The best shape of cluster for the extended Hubbard model on the checkerboard lattice at n = 1/3

Spin-½ electrons move on an infinite two-dimensional lattice with sites A and B in each cell. Each cell's bonds, with the far end's cell offset in brackets, are of two types:
  α (sides): A–B, A–B(1,0), B–A(0,1), A–B(1,−1), with t = 1, V = 0.5
  β (diagonals): A–A(1,0), B–B(0,1), with t = 0.25, V = 0.12
Each site has six bonds.

  H = Σ_bonds [−t T_ij + V n_i n_j] + Σ_sites U d_i,

with T_ij = Σ_σ (c†_iσ c_jσ + h.c.), n_i = n_i↑ + n_i↓ and d_i = n_i↑ n_i↓. Here U = 2. There are n = 1/3 electrons per site, or 2/3 per cell, and e is the ground-state energy per site.

Which of these clusters of five sites gives the highest lower bound on e? Sites are named by position, so B10 is site B of cell (1,0).
  (a) A00 B00 B01 B02 B03
  (b) A00 B00 A01 A10 A20
  (c) A01 B01 B02 B10 B11
  (d) A01 B01 B10 B11 B12
  (e) A01 A02 B10 B11 A12
  (f) A00 A01 A10 B10 A11
  (g) A00 B00 A01 B01 B10
  (h) A02 B10 B11 A12 B12
  (i) A01 B01 B10 A11 B11

Bounds are rounded outwards (lower ones down, upper ones up). Gaps come from the printed numbers.

Averaging a ground state over the lattice's symmetries keeps its energy and gives equivalent terms equal means. All sites are equivalent. So if a cluster operator h has the same total coefficient, for each type of term, as one cell of H − μ Σ n_i, then 2e − (2/3)μ = ⟨h⟩, which is at least the lowest level λ of h over all sectors of particle number and Sᶻ. Each bound has its own best μ, and a cluster's means refer to a mixture of the lowest states of h with the right density. A cell has four α bonds and two β bonds, so with the sites numbered as listed, equal weights are:
cluster | bonds | shape | weight of a bond (α, β) | of a site
(a) | α 12, β 23 34 45 | path | 4, 2/3 | 2/5
(b) | α 12 23, β 14 45 | path | 2, 1 | 2/5
(c) | α 12 14 15, β 23 45 | triangle, two dangling sites | 4/3, 1 | 2/5
(d) | α 12 13 14, β 34 45 | triangle, two dangling sites | 4/3, 1 | 2/5
(e) | α 13 14 24 45, β 25 34 | two triangles | 1, 1 | 2/5
(f) | α 14 24 34 45, β 13 25 | two triangles | 1, 1 | 2/5
(g) | α 12 15 23 34 35, β 24 | triangle, 4-ring | 4/5, 2 | 2/5
(h) | α 13 15 34 45, β 14 23 35 | four triangles, one dangling site | 1, 2/3 | 2/5
(i) | α 12 13 15 34 45, β 14 35 | four triangles, one dangling site | 4/5, 1 | 2/5

Upper bounds come from trial states. Uncorrelated sites, filled at random so as to minimize just the on-site terms, have energy 28/225. A Hartree–Fock state with no appreciable local spins and about equal densities on all sites gives e ≤ −0.9627. Separate strips holding 7/9 of the bonds, in matrix-product states of bond dimension 50, give e ≤ −0.8439. A gap is the distance from a lower bound to −0.9627, relative to the energy 28/225 + 0.9627 ≈ 1.0871 gained over the uncorrelated sites.

Each bound is at its best μ. N lists the particle numbers in one optimal mixture, with uncertified probabilities.
cluster | equal weights | optimized weights | gap | N | seconds
(a) | −2.8783 | −1.4675 | 46% | 1 (0.33), 2 (0.67) | 0.2
(b) | −2.1019 | −1.4287 | 43% | 1 (0.346), 2 (0.647), 4 (0.007) | 0.2
(c) | −1.8079 | −1.3973 | 40% | 1 (0.33), 2 (0.67) | 0.1
(d) | −1.8088 | −1.3968 | 40% | 1 (0.33), 2 (0.67) | 0.1
(e) | −1.5330 | −1.3931 | 40% | 1 (0.33), 2 (0.67) | 0.1
(f) | −1.6170 | −1.3930 | 40% | 1 (0.33), 2 (0.67) | <0.1
(g) | −1.4348 | −1.3943 | 40% | 1 (0.33), 2 (0.67) | 0.2
(h) | −1.6569 | −1.3941 | 40% | 1 (0.33), 2 (0.67) | 0.2
(i) | −1.4892 | −1.3930 | 40% | 1 (0.33), 2 (0.67) | 0.2

Clusters (f) and (i) tie for best after optimization, while with equal weights (g) is best. Reweighting helps (a) most, by 1.4108.

The weights of (a), at μ = −4.13, round to
  h = −4 T_12 − 0.21 T_23 − 0.24 T_34 − 0.05 T_45 − 0.88 d_1 + 0.41 d_2 + 2.77 d_3 + 1.6 d_4 + 0.1 d_5 + 2 n_1 n_2 + 0.27 n_2 n_3 − 0.01 n_3 n_4 − 0.02 n_4 n_5 + 3.86 n_1 + 4 n_2 + 0.18 n_3 + 0.17 n_4 + 0.05 n_5.
With 0, 1, 2, … electrons the lowest levels are about 0.00, −0.183, −0.181, −0.12, 0.02, 0.40, 1.21, 3.02, 6.21, 17.39, 29.48. The proved minimum gives e ≥ [−0.1833 − 4.13 × 2/3]/2 ≥ −1.4684. A separate certificate, not shown, has less rounded coefficients, and its own minimum over all particle numbers gives −1.4675.

For (i), at μ = −3.68, h is the sum over rows of the coefficient times the average of the operators.
operators | equal share | mean at equal shares (uncertified) | optimized coefficient, rounded
T_ij on α bonds, total −4:
  T_12 | 1/5 | 0.44 | −1.16
  T_13, T_15 | 2/5 | 0.83 | −3.15
  T_34, T_45 | 2/5 | 0.72 | 0.31
T_ij on β bonds, total −0.5:
  T_14 | 1/2 | 0.82 | −1.2
  T_35 | 1/2 | 0.73 | 0.7
d_i, total 4:
  d_1 | 1/5 | 0.05 | 2.53
  d_2 | 1/5 | 0.001 | 0.36
  d_3, d_5 | 2/5 | 0.03 | 0.53
  d_4 | 1/5 | 0.02 | 0.58
n_i n_j on α bonds, total 2:
  n_1 n_2 | 1/5 | 0.02 | 0.56
  n_1 n_3, n_1 n_5 | 2/5 | 0.09 | 0.81
  n_3 n_4, n_4 n_5 | 2/5 | 0.06 | 0.63
n_i n_j on β bonds, total 0.24:
  n_1 n_4 | 1/2 | 0.09 | 0
  n_3 n_5 | 1/2 | 0.07 | 0.24
n_i, total 7.36:
  n_1 | 1/5 | 0.48 | 4.85
  n_2 | 1/5 | 0.10 | 0.95
  n_3, n_5 | 2/5 | 0.37 | 0.92
  n_4 | 1/5 | 0.35 | 0.64
The levels are about 0.00, −0.333, −0.336, −0.11, 0.30, 1.73, 3.38, 5.20, 7.45, 16.58, 27.68. The proved minimum gives e ≥ [−0.3362 − 3.68 × 2/3]/2 ≥ −1.3948. A separate certificate with less rounded coefficients gives −1.3930. Equal weights let ⟨T_13⟩ exceed ⟨T_12⟩ by 0.39, and the optimum brings both to about 0.66.

The gap 0.4303 of (i) splits among the terms of H by the difference of their uncertified means:
term | coefficient per site | mean in the bound | in the best trial state | part of the gap
T_ij on α bonds | −2 | 0.6644 | 0.5060 | 0.3168
T_ij on β bonds | −0.25 | 0.6622 | 0.3863 | 0.0690
d_i | 2 | 0.0208 | 0.0278 | 0.0140
n_i n_j on α bonds | 1 | 0.0525 | 0.0791 | 0.0266
n_i n_j on β bonds | 0.12 | 0.0604 | 0.0925 | 0.0039

Two shapes can share H, each adding its own λ. Pairing (i) with (f) gives −1.3922, and pairing it with (a), (b), (c), (d), (e), (g) or (h) gains nothing at this precision.

Result: −1.3922 ≤ e ≤ −0.9627, a gap of 40%. The lower bound comes from pairing (i) with (f), by a separate certificate that is not shown.

With U and V tripled, the optimized bounds become (a) −1.4538, (b) −1.3644, (c) −1.2419, (d) −1.2386, (e) −1.2108, (f) −1.2106, (g) −1.2206, (h) −1.2174 and (i) −1.2097, so now (i) is best.